A characteristic polynomial for two bosons and an impurity on a triangle

The bonds ⟨ij⟩ are 1–2, 1–3, 2–3. Two bosons hop with amplitude −t and an impurity with −t′. Two bosons on one site have energy U, and each boson on the impurity's site adds V. Enclose the lowest eigenvalue E₀ for
  (a) t = 1; t′ = 2; U = −8; V = −4
  (b) t = 2; t′ = 3; U = 8; V = 1

Bounds are rounded outwards (lower ones down, upper ones up). Percentages come from the rounded numbers as printed.

(a) Let ψ depend on the particles' sites, in the order named. No off-diagonal element is positive, so by Perron–Frobenius some ground state is nonnegative and has every symmetry. Up to the site permutations (1 2 3) and (1 2), and exchanging the bosons, the amplitudes (with their weights) are ψ₁ on [1,1,1] (3), ψ₂ on [1,1,2] (6), ψ₃ on [1,2,1] (12), ψ₄ on [1,2,3] (6). The weight w counts the configurations that share an amplitude. H is symmetric for the squared norm Σ wψ², and ⟨H⟩ = Σ wψ(Hψ)/Σ wψ². On the amplitudes, H acts as
  (Hψ)₁ = −16ψ₁ − 4ψ₂ − 4ψ₃
  (Hψ)₂ = −2ψ₁ − 10ψ₂ − 2ψ₃ − 2ψ₄
  (Hψ)₃ = −ψ₁ − ψ₂ − 7ψ₃ − 3ψ₄
  (Hψ)₄ = −2ψ₂ − 6ψ₃
The sums of the principal minors, size by size, are −16 − 10 − 7 = −33; 152 + 108 + 68 − 4 − 18 = 306; −1008 + 64 + 288 + 184 = −472; −2880. So q(x) = det(x − H) = x⁴ + 33x³ + 306x² + 472x − 2880 = (x + 10)(x³ + 23x² + 76x − 288).

Expand about a whole number just below the spectrum: q(−18 + u) = u⁴ − 39u³ + 468u² − 1796u + 288. The roots u are real because H is Hermitian, and positive because the signs alternate. With cₖ the coefficient of uᵏ, Σ 1/u = −c₁/c₀ and Σ 1/u² = (c₁² − 2c₀c₂)/c₀², and each sum exceeds the term of the lowest root. Σ 1/u = 449/72 gives E₀ ≥ −17.8397 (Newton's step), and Σ 1/u² = (1796² − 2·288·468)/288² gives E₀ ≥ −18 + 288/√2956048 ≥ −17.8325. The quotient of the sums is a weighted mean of the roots, so E₀ ≤ −18 + 1796·288/2956048 ≤ −17.8250. The trial state ψ = (12, 4, 2, 1) has Hψ = (−216, −70, −33, −20) and ⟨H⟩ = (−7776 − 1680 − 792 − 120)/(432 + 96 + 48 + 6) = −1728/97 ≤ −17.8144.

Hence −17.8325 ≤ E₀ ≤ −17.8250, a gap of 0.41% of the upper bound's depth below the best unsymmetrized configuration (at −16). Numerically (uncertified) E₀ ≈ −17.83243, so the upper bound has over 99% of the slack.

(b) Now
  (Hψ)₁ = 10ψ₁ − 6ψ₂ − 8ψ₃
  (Hψ)₂ = −3ψ₁ + 5ψ₂ − 4ψ₃ − 4ψ₄
  (Hψ)₃ = −2ψ₁ − 2ψ₂ − 4ψ₃ − 5ψ₄
  (Hψ)₄ = −4ψ₂ − 10ψ₃
The minors add to 10 + 5 − 4 = 11; 32 − 56 − 28 − 16 − 50 = −118; −384 − 160 − 500 − 346 = −1390; −3264. So q(x) = x⁴ − 11x³ − 118x² + 1390x − 3264.

Now q(−12 + u) = u⁴ − 59u³ + 1142u² − 7442u + 2808. Σ 1/u = 3721/1404 gives E₀ ≥ −11.6227, and Σ 1/u² = (7442² − 2·2808·1142)/2808² gives E₀ ≥ −12 + 2808/√48969892 ≥ −11.5988. Their quotient gives E₀ ≤ −12 + 7442·2808/48969892 ≤ −11.5732. The trial state ψ = (6, 6, 10, 11) has Hψ = (−56, −72, −119, −124) and ⟨H⟩ = (−1008 − 2592 − 14280 − 8184)/(108 + 216 + 1200 + 726) = −11.584.

Hence −11.5988 ≤ E₀ ≤ −11.584, a gap of 0.13% of the trial energy's depth below the best unsymmetrized configuration (at 0). Numerically E₀ ≈ −11.5984, so the upper bound has 97% of the slack.